The best shape of cluster for the Kondo–Hubbard model on the triangular tube at n = 1

Spin-½ electrons move on an infinite one-dimensional lattice with sites A, B and C in each cell. Each site i also has a localized spin ½, labelled i′. Each cell's bonds, with the far end's cell offset in brackets, are of two types:
  α (legs): A–A(1), B–B(1), C–C(1)
  β (rungs): A–B, A–C, B–C
Each site has four bonds.

  H = −Σ_bonds t T_ij + Σ_sites [U d_i + J_K S_i·S_i′],

with T_ij = Σ_σ (c†_iσ c_jσ + h.c.), n_i = n_i↑ + n_i↓, d_i = n_i↑ n_i↓ and S_i the spin at i. Here t = 1, U = 5 and J_K = −8. There is n = 1 electron per site, and e is the ground-state energy per site.

Which of these clusters of four sites gives the highest lower bound on e? Sites are named by position, so B1 is site B of cell 1.
  (a) A0 B0 A1 A2
  (b) A0 A1 B1 A2
  (c) A0 A1 B1 B2
  (d) A0 B0 A1 C1
  (e) A0 B0 A1 B1
  (f) A0 B0 C0 A1

Bounds are rounded outwards (lower ones down, upper ones up), and a tiny safety margin can shift even round values. Gaps come from the printed numbers.

Averaging a ground state over the lattice's symmetries keeps its energy and gives equivalent terms equal means. All sites are equivalent. So if a cluster operator h has the same total coefficient, for each type of term, as one cell of H − μ Σ n_i, then 3e − 3μ = ⟨h⟩, which is at least the lowest level λ of h over all sectors of particle number and Sᶻ. Each bound has its own best μ, and a cluster's means refer to a mixture of the lowest states of h with the right density. A cell has three α bonds and three β bonds, so with the sites numbered as listed, equal weights are:
cluster | bonds | shape | weight of a bond (α, β) | of a site
(a) | α 13 34, β 12 | path | 3/2, 3 | 3/4
(b) | α 12 24, β 23 | star | 3/2, 3 | 3/4
(c) | α 12 34, β 23 | path | 3/2, 3 | 3/4
(d) | α 13, β 12 34 | path | 3, 3/2 | 3/4
(e) | α 13 24, β 12 34 | 4-ring | 3/2, 3/2 | 3/4
(f) | α 14, β 12 13 23 | triangle, one dangling site | 3, 1 | 3/4

Upper bounds come from trial states. Uncorrelated sites, filled at random so as to minimize just the on-site terms, have energy −2. A Fermi sea among frozen local spins (hardly any net spin) gives e ≤ −2.3643. Matrix-product states of bond dimension 16, 40 and 100 give e ≤ −2.3388, −2.3724 and −2.3854. A gap is the distance from a lower bound to −2.3854, relative to the energy −2 + 2.3854 = 0.3854 gained over the uncorrelated sites.

Each bound is at its best μ. N lists the particle numbers in one optimal mixture, with uncertified probabilities.
cluster | equal weights | optimized weights | gap | N | seconds
(a) | −3.3952 | −3.0673 | 177% | 3 (0.04), 4 (0.92), 5 (0.04) | 0.5
(b) | −3.2432 | −2.8525 | 121% | 4 | 0.4
(c) | −3.2792 | −3.0310 | 168% | 4 | 0.2
(d) | −3.2792 | −3.0310 | 168% | 4 | 0.2
(e) | −2.8798 | −2.8798 | 128% | 4 | 0.1
(f) | −3.2134 | −2.8311 | 116% | 4 | 0.5

Cluster (f) is best after optimization, while with equal weights (e) is best. Reweighting helps (b) most, by 0.3907.

The weights of (a), at μ = 2.5, round to
  h = −2.7 T_13 − 0.3 T_34 − 3 T_12 − 16.3 S_1·S_1′ − 4.08 S_2·S_2′ − 3.62 S_3·S_3′ + 14.71 d_1 − 0.73 d_2 + 1.21 d_3 − 0.19 d_4 − 7.36 n_1 + 0.37 n_2 − 0.61 n_3 + 0.1 n_4.
With 0, 1, 2, … electrons the lowest levels are about 0.00, −12.82, −15.76, −16.708, −16.702, −16.698, −15.74, −12.81, 0.00. The proved minimum gives e ≥ [−16.7079 + 2.5 × 3]/3 = −3.0693. A separate certificate, not shown, has less rounded coefficients, and its own minimum over all particle numbers gives −3.0673.

The weights of (b), at μ = 2.5, round to
  h = −3(T_12 + T_24)/2 − 3 T_23 − 2.06(S_1·S_1′ + S_4·S_4′)/2 − 18.01 S_2·S_2′ − 3.93 S_3·S_3′ − 1.13(d_1 + d_4)/2 + 16.02 d_2 + 0.11 d_3 + 0.57(n_1 + n_4)/2 − 8.01 n_2 − 0.06 n_3.
The levels are about 0.00, −13.56, −15.93, −16.052, −16.057, −16.047, −15.93, −13.56, 0.00. The proved minimum gives e ≥ [−16.0575 + 2.5 × 3]/3 = −2.8525.

For (f), at μ = 2.37, h is the sum over rows of the coefficient times the average of the operators.
operators | equal share | mean at equal shares (uncertified) | optimized coefficient, rounded
T_ij on β bonds, total −3:
  T_12, T_13 | 2/3 | 0.25 | −2.83
  T_23 | 1/3 | 0.80 | −0.17
S_i·S_i′, total −24:
  S_1·S_1′ | 1/4 | 0.17 | −17.51
  S_2·S_2′, S_3·S_3′ | 1/2 | 0.23 | −2.27
  S_4·S_4′ | 1/4 | 0.18 | −4.22
d_i, total 15:
  d_1 | 1/4 | 0.13 | 14.43
  d_2, d_3 | 1/2 | 0.03 | −0.61
  d_4 | 1/4 | 0.13 | 1.18
n_i, total −7.11:
  n_1 | 1/4 | 1.00 | −6.93
  n_2, n_3 | 1/2 | 0.99 | 0.04
  n_4 | 1/4 | 1.01 | −0.22
The terms that leave no choice add −3 T_14.
The levels are about 0.00, −12.45, −15.01, −15.50, −15.606, −15.565, −15.39, −12.22, 0.78. The proved minimum gives e ≥ [−15.6061 + 2.37 × 3]/3 ≥ −2.8321. A separate certificate with less rounded coefficients gives −2.8311. Equal weights let ⟨T_23⟩ exceed ⟨T_12⟩ by 0.55, and the optimum brings both to about 0.46.

The gap 0.4457 of (f) splits among the terms of H by the difference of their uncertified means:
term | coefficient per site | mean in the bound | in the best trial state | part of the gap
T_ij on α bonds | −1 | 1.06311 | 0.40661 | 0.657
T_ij on β bonds | −1 | 0.45953 | 0.30351 | 0.156
S_i·S_i′ | −8 | 0.20956 | 0.23154 | −0.176
d_i | 5 | 0.07361 | 0.03541 | −0.191

Two shapes can share H, each adding its own λ. Pairing (f) with (b) gives −2.7142, with (a) −2.7784 and with (e) −2.8306, and pairing it with (c) or (d) gains nothing at this precision.

Result: −2.7142 ≤ e ≤ −2.3854, a gap of 85%. The lower bound comes from pairing (f) with (b), by a separate certificate that is not shown. The best mean-field energy found, −2.3643, is too high by 0.0211 to 0.3499.

With J_K and U set to zero, the optimized bounds become (a) −2.8285, (b) −2.4495, (c) −2.8285, (d) −2.8285, (e) −2.0001 and (f) −2.4272, so now (e) is best.